Weighted cluster bounds for the Hubbard model on a chain with triangles, four-rings and four sites per cell at n = 1

Spin-½ electrons move on an infinite one-dimensional lattice with sites A, B, C and D in each cell. Each cell's bonds, with the far end's cell offset in brackets, are of five types:
  α: A–B, A–C
  β: A–D
  γ: B–D, C–D
  δ: A–C(1), B–A(1)
  ζ: D–D(1)
Coordination numbers are 5 for A and D, and 3 for B and C.

  H = −Σ_bonds t T_ij + Σ_sites U d_i,

with T_ij = Σ_σ (c†_iσ c_jσ + h.c.), n_i = n_i↑ + n_i↓ and d_i = n_i↑ n_i↓. Here t = 1 and U = 16. There is n = 1 electron per site, and e is the ground-state energy per site. How well do clusters of 2 to 8 sites, and stars, bound e from below?

Bounds are rounded outwards (lower ones down, upper ones up), and levels are rounded down unless marked “about”. Unless stated otherwise, gaps and percentages come from the printed numbers.

Single bonds. Sharing each site's terms equally among its bonds writes H − μ Σ n_i, with μ = 8, as a sum of two-site operators h.
  α, 2 per cell (1 = A, 2 = B): h = −T_12 + 3.2 d_1 + (16/3) d_2 − 1.6 n_1 − (8/3) n_2. With N = 0 to 4 electrons the lowest levels are 0, −49/15, −32/15 − (2/15)√481 ≥ −5.0576, −49/15 and 0.
  β, 1 per cell (1 = A, 2 = D): h = −T_12 + 3.2(d_1 + d_2) − 1.6(n_1 + n_2). The levels are 0, −2.6, −1.6 − 0.4√41 ≥ −4.1613, −2.6 and 0.
  γ, 2 per cell (1 = B, 2 = D): h = −T_12 + (16/3) d_1 + 3.2 d_2 − (8/3) n_1 − 1.6 n_2. The levels are 0, −49/15, −32/15 − (2/15)√481 ≥ −5.0576, −49/15 and 0.
  δ, 2 per cell (1 = A, 2 = C): the same h as α.
  ζ, 1 per cell (1 = D, 2 = D): the same h as β.
A cell has ⟨Σ n_i⟩ = 4, so e ≥ [2 × (−5.0576) − 4.1613 + 2 × (−5.0576) + 2 × (−5.0576) − 4.1613 + 8 × 4]/4 ≥ −1.6671.

Stars. Give each site its own terms, with μ = 8, and half of each of its bonds. Its neighbours then enter through a single orbital 2, with hopping ½√(Σt²).
  A: Σt² = 5 × 1², so h = −√1.25 T_12 + 16 d_1 − 8 n_1, with lowest levels 0, −4 − 0.5√69 ≥ −8.1534, −4 − √21 ≥ −8.5826, −4 − 0.5√69 ≥ −8.1534 and 0 for N = 0 to 4.
  B and C: Σt² = 3 × 1², so h = −√0.75 T_12 + 16 d_1 − 8 n_1, with lowest levels 0, −4 − 0.5√67 ≥ −8.0927, −4 − √19 ≥ −8.3589, −4 − 0.5√67 ≥ −8.0927 and 0 for N = 0 to 4.
  D: Σt² = 5 × 1², so h = −√1.25 T_12 + 16 d_1 − 8 n_1, with lowest levels 0, −4 − 0.5√69 ≥ −8.1534, −4 − √21 ≥ −8.5826, −4 − 0.5√69 ≥ −8.1534 and 0 for N = 0 to 4.
So e ≥ [−8.5826 + 2 × (−8.3589) − 8.5826 + 8 × 4]/4 ≥ −0.4708.

Upper bounds come from trial states. Uncorrelated sites, filled at random so as to minimize just the on-site terms, have energy 0. A Hartree–Fock state (local spins up to 0.49, a net spin of 0.08 per site) gives e ≤ −0.2102. Matrix-product states of bond dimension 16, 40 and 100 give e ≤ −0.2319, −0.2450 and −0.2489. A gap is the distance from a lower bound to −0.2489, relative to the energy 0.2489 gained over the uncorrelated sites.

Anderson's clusters. Averaging a ground state over the lattice's symmetries keeps its energy and gives equivalent terms equal means. The equivalent sites are B ~ C. So if a cluster operator h has the same total coefficient, for each type of term, as one cell of H − μ Σ n_i, then 4e − 4μ = ⟨h⟩, which is at least the lowest level λ of h over all sectors of particle number and Sᶻ. Each bound has its own best μ, and a cluster's means refer to a mixture of the lowest states of h with the right density. Several clusters (I, II, …) may share h, and then their λ add. In equal sharing, each of them counts once for every symmetric copy that it has per cell. The table gives the lower bound on e when each total is shared equally, and when the shares are optimized. Sites are named by position, so B1 is site B of cell 1.
row | sites | shape | bonds | largest sector | equal weights | optimized | gap | seconds
(a) | A0 B0 D0; A0 B0 C1; B0 D0 D1 | triangle; path; path | 1α 1β 1γ; 1α 1δ; 1γ 1ζ | 9 | −0.8869 | −0.7548 | 203% | 0.2
(b) | A0 B0 D0; A0 B0 A1; B0 D0 D1 | triangle; path; path | 1α 1β 1γ; 1α 1δ; 1γ 1ζ | 9 | −0.8960 | −0.7356 | 196% | 0.3
(c) | A0 B0 D0 C1; A0 B0 D0 D1 | triangle, one dangling site; triangle, one dangling site | 1α 1β 1γ 1δ; 1α 1β 1γ 1ζ | 36 | −0.8405 | −0.6385 | 157% | 0.4
(d) | A0 B0 D0 A1; A0 B0 D0 D1 | triangle, one dangling site; triangle, one dangling site | 1α 1β 1γ 1δ; 1α 1β 1γ 1ζ | 36 | −0.7290 | −0.5162 | 107% | 0.4
(e) | A0 B0 D0 C1 D1 | triangle, 4-ring | 1α 1β 2γ 1δ 1ζ | 100 | −0.5329 | −0.5289 | 112% | 0.2
(f) | A0 B0 D0 A1 D1 | triangle, 4-ring | 1α 2β 1γ 1δ 1ζ | 100 | −0.5043 | −0.4848 | 95% | 0.2
(g) | A0 B0 D0 A1 C1 D1 | two triangles, three 4-rings | 2α 2β 2γ 2δ 1ζ | 400 | −0.4104 | −0.4104 | 65% | 0.2
(h) | A0 B0 C0 D0 A1 C1 D1 | three triangles, three 4-rings | 3α 2β 3γ 2δ 1ζ | 1225 | −0.4170 | −0.3744 | 50% | 2
(i) | A0 B0 C0 D0 A1 B1 C1 D1 | four triangles, three 4-rings | 4α 2β 4γ 2δ 1ζ | 4900 | −0.4335 | −0.3668 | 47% | 10
With equal weights (h) and (i) each lose to some smaller cluster. Optimized, (h) with 7 sites beats every equal-weight row.

Number the sites as listed, from 1. Row (a) has bonds α 12, β 13, γ 23 in I, α 12, δ 13 in II and γ 12, ζ 23 in III. Its optimized weights, at μ = 7.65, round to
  h on I = −1.31 T_12 − T_13 − 1.26 T_23 + 6.27 d_1 + 13.3 d_2 + 3.47 d_3 − 2.79 n_1 − 6.14 n_2 − 1.76 n_3.
  h on II = −0.69 T_12 − 2 T_13 + 9.73 d_1 − 0.05 d_2 + 17.78 d_3 − 4.86 n_1 + 0.02 n_2 − 8.89 n_3.
  h on III = −0.74 T_12 − T_23 + 0.97 d_1 + 10.86 d_2 + 1.67 d_3 − 0.29 n_1 − 5.24 n_2 − 0.65 n_3.
With 0, 1, 2, … electrons the lowest levels are about 0.00, −7.03, −11.07, −11.749, −9.92, −6.06, 1.66 on I; 0.00, −9.72, −14.919, −14.923, −14.929, −9.72, 0.00 on II; 0.00, −5.55, −6.71, −6.947, −6.33, −4.79, 1.14 on III. The proved minima give e ≥ [−11.7493 − 14.9289 − 6.9474 + 7.65 × 4]/4 = −0.7564. A separate certificate, not shown, has less rounded coefficients, and its own minima over all particle numbers give −0.7548.

Row (c) has bonds α 12, β 13, γ 23, δ 14 in I and α 12, β 13, γ 23, ζ 34 in II. Its optimized weights, at μ = 7.63, round to
  h on I = −1.61 T_12 − 0.49 T_13 − 0.53 T_23 − 2 T_14 + 16 d_1 + 10.24 d_2 + 12.13 d_4 − 0.22 d_3 − 7.57 n_1 − 5.12 n_2 − 5.05 n_4 + 0.08 n_3.
  h on II = −0.39 T_12 − 0.51 T_13 − 1.47 T_23 − T_34 + 9.63 d_2 + 15.49 d_3 + 0.73 d_4 − 0.06 n_1 − 5.09 n_2 − 7.78 n_3 + 0.07 n_4.
The levels are about 0.00, −9.22, −15.27, −19.240, −19.243, −19.244, −14.59, −7.39, 2.83 on I; 0.00, −8.57, −13.76, −13.826, −13.832, −13.838, −12.97, −8.28, 0.13 on II. The proved minima give e ≥ [−19.2439 − 13.8384 + 7.63 × 4]/4 ≥ −0.6406. A separate certificate with less rounded coefficients gives −0.6385.

Row (d) has bonds α 12, β 13, γ 23, δ 24 in I and α 12, β 13, γ 23, ζ 34 in II. Its optimized weights, at μ = 8.1, round to
  h on I = −1.91 T_12 − 0.51 T_13 − 1.39 T_23 − 2 T_24 + 7.64 d_1 + 7.21 d_4 + 31.83 d_2 − 0.06 d_3 − 4.02 n_1 − 3.49 n_4 − 16.01 n_2 − 0.04 n_3.
  h on II = −0.09 T_12 − 0.49 T_13 − 0.61 T_23 − T_34 + 1.15 d_1 + 0.17 d_2 + 13.17 d_3 + 2.89 d_4 − 0.59 n_1 − 0.19 n_2 − 6.64 n_3 − 1.42 n_4.
The levels are about 0.00, −16.73, −21.75, −24.985, −24.987, −24.985, −21.72, −17.02, −0.50 on I; 0.00, −6.92, −8.69, −9.30, −9.478, −9.473, −8.91, −7.11, −0.30 on II. The proved minima give e ≥ [−24.9874 − 9.4785 + 8.1 × 4]/4 ≥ −0.5165. A separate certificate with less rounded coefficients gives −0.5162.

Row (f) has bonds α 12, β 13 45, γ 23, δ 24, ζ 35. In its certificate, at μ = 8.2, h is the sum over rows of the coefficient times the average of the operators.
operators | equal share | mean at equal shares (uncertified) | optimized coefficient, rounded
T_ij on β bonds, total −1:
  T_13 | 1/2 | 0.04 | −0.77
  T_45 | 1/2 | 0.18 | −0.23
d_i on A, total 16:
  d_1 | 1/2 | 0.02 | 8.87
  d_4 | 1/2 | 0.02 | 7.13
d_i on D, total 16:
  d_3 | 1/2 | 0.04 | 16.62
  d_5 | 1/2 | 0.03 | −0.62
n_i on A, total −8.2:
  n_1 | 1/2 | 1.00 | −4.7
  n_4 | 1/2 | 1.00 | −3.5
n_i on D, total −8.2:
  n_3 | 1/2 | 1.00 | −8.51
  n_5 | 1/2 | 1.00 | 0.31
The terms that leave no choice add −2 T_12 − 2 T_23 − 2 T_24 − T_35 + 32 d_2 − 16.4 n_2.
The levels are about 0.00, −17.50, −26.79, −31.31, −34.740, −34.739, −34.738, −31.44, −26.72, −18.25, −1.60. The proved minimum gives e ≥ [−34.7400 + 8.2 × 4]/4 = −0.4850. A separate certificate with less rounded coefficients gives −0.4848. Equal weights let ⟨T_45⟩ exceed ⟨T_13⟩ by 0.14, and the optimum brings both to about 0.09.

Reweighting (f) gains 0.0195, or 7.6% of its gap at equal weights. By the unrounded bounds of separate runs, reweighting only T_ij gives 15% of that gain, only d_i gives 5% and only n_i gives under 1%. Reweighting all but T_ij gives 47%, all but d_i gives 16% and all but n_i gives 22%.

The gap 0.2359 of (f) splits among the terms of H by the difference of their uncertified means:
term | coefficient per site | mean in the bound | in the best trial state | part of the gap
T_ij on α bonds | −0.5 | 0.5534 | 0.2442 | 0.155
T_ij on β bonds | −0.25 | 0.0850 | 0.1196 | −0.009
T_ij on γ bonds | −0.5 | 0.2924 | 0.2540 | 0.019
T_ij on δ bonds | −0.5 | 0.5784 | 0.2848 | 0.147
T_ij on ζ bonds | −0.25 | 0.8525 | 0.2497 | 0.151
d_i on A | 4 | 0.0165 | 0.0180 | 0.006
d_i on B and C | 8 | 0.0325 | 0.0116 | −0.167
d_i on D | 4 | 0.0341 | 0.0175 | −0.066

Result: −0.3668 ≤ e ≤ −0.2489, a gap of 47%. The lower bound comes from row (i), by a separate certificate that is not shown. The best mean-field energy found, −0.2102, is too high by 0.0387 to 0.1566.